Flux 0 or π in the Hubbard model on the zigzag ladder

Spin-½ electrons move on an infinite one-dimensional lattice. The bonds are of two types:
  α (first neighbours): j–(j+1), with t = 1
  β (second neighbours): j–(j+2), with t = 0.3
Each site has four bonds.

  H = −Σ_bonds t T_ij + Σ_sites U d_i,

with T_ij = Σ_σ (c†_iσ c_jσ + h.c.), n_i = n_i↑ + n_i↓ and d_i = n_i↑ n_i↓. Here U = 5. In a second model t has the opposite sign on j–(j+1) and j–(j+2), in every cell. Which has the lower ground-state energy per site e, at n = 1/3, 1/2, 1, 4/3 and 3/2 electrons per site?

Bounds are rounded outwards (lower ones down, upper ones up). Gaps come from the printed numbers.

Only the product of signs around a ring matters. The mean diagonal element of the k-th power of the matrix −t_ij sums closed walks of k steps. For k = 2 to 5 it is 2.18, −1.8, 8.2086 and −13.62 in the first model, and 2.18, 1.8, 8.2086 and 13.62 in the second, so rings of three sites tell them apart.

Lower bounds come from Anderson's argument. In a symmetry-averaged state equivalent terms have equal means, so one cell of H − μ Σ n_i has the same mean as any cluster operator h with the same total coefficient for each type of term. That mean is at least the lowest level of h over all particle numbers. In the second model the symmetries may change signs of c, so within a type a hopping on a reversed bond counts with a minus sign. The coefficients are optimized on the sites 0 1 2 3, and then on 0 1 2 3 4 5 6 7, there with T_ij and S_i·S_j allowed on further pairs (S_i the spin at i), in 8 s a point. Upper bounds are from matrix-product states of bond dimension up to 56. The gap between the two is given relative to the energy that the upper bound gains over uncorrelated sites, filled at random so as to minimize just the on-site terms.

For the first model at n = 1, with sites numbered from 1 as listed, the coefficients on four sites, at μ = 3.45, round to
  h = −0.5(T_12 + T_34)/2 − 0.5 T_23 − 0.3(T_13 + T_24)/2 + 0.38(d_1 + d_4)/2 + 4.62(d_2 + d_3)/2 − 0.39(n_1 + n_4)/2 − 3.06(n_2 + n_3)/2.
With 0, 1, 2, … electrons the lowest levels are about 0.00, −2.11, −3.64, −3.85, −4.025, −3.97, −3.89, −3.19, −1.90. The proved minimum gives e ≥ −4.0249 + 3.45 = −0.5749.

For the second, the coefficients on four sites, at μ = 2.22, round to
  h = 0.5(T_12 + T_34)/2 + 0.5 T_23 + 0.3(T_13 + T_24)/2 + 0.38(d_1 + d_4)/2 + 4.62(d_2 + d_3)/2 − 0.33(n_1 + n_4)/2 − 1.89(n_2 + n_3)/2.
The levels are about 0.00, −1.45, −2.32, −2.57, −2.795, −2.793, −2.747, −1.39, 0.56. The proved minimum gives e ≥ −2.7949 + 2.22 = −0.5749.

The table's other lower bounds, including all those on 8 sites, come from separate certificates that are not shown. Unless stated otherwise, what follows uses the better lower bound in each row.
n | model | lower bound, 4 sites | lower bound, 8 sites | upper bound | uncorrelated sites | gap
1/3 | first | −0.8049 | −0.7528 | −0.7279 | 0 | 3.4%
1/3 | second | −0.4779 | −0.4729 | −0.4686 | 0 | 0.92%
1/2 | first | −1.1068 | −0.9502 | −0.9069 | 0 | 4.8%
1/2 | second | −0.7072 | −0.6533 | −0.6366 | 0 | 2.6%
1 | first | −0.5749 | −0.5015 | −0.4885 | 0 | 2.7%
1 | second | −0.5749 | −0.5015 | −0.4885 | 0 | 2.7%
4/3 | first | 0.9176 | 0.9784 | 0.9961 | 1.6667 | 2.6%
4/3 | second | 0.5982 | 0.7044 | 0.7414 | 1.6667 | 4.0%
3/2 | first | 1.7928 | 1.8467 | 1.8634 | 2.5000 | 2.6%
3/2 | second | 1.3932 | 1.5498 | 1.5931 | 2.5000 | 4.8%

The second energy minus the first lies, at
  n = 1/3: between −0.4729 + 0.7279 = 0.255 and −0.4686 + 0.7528 = 0.2842, so the first model is lower.
  n = 1/2: between −0.6533 + 0.9069 = 0.2536 and −0.6366 + 0.9502 = 0.3136, so the first model is lower.
  n = 1: between −0.5015 + 0.4885 = −0.013 and −0.4885 + 0.5015 = 0.013, so these bounds do not decide. The energies are in fact equal: up to signs of c the second model reverses every t, and so does particle–hole conjugation.
  n = 4/3: between 0.7044 − 0.9961 = −0.2917 and 0.7414 − 0.9784 = −0.237, so the second model is lower.
  n = 3/2: between 1.5498 − 1.8634 = −0.3136 and 1.5931 − 1.8467 = −0.2536, so the second model is lower.
The 4-site bounds already decide n = 1/3, 1/2, 4/3 and 3/2. By continuity the two energies cross between n = 1/2 and 4/3.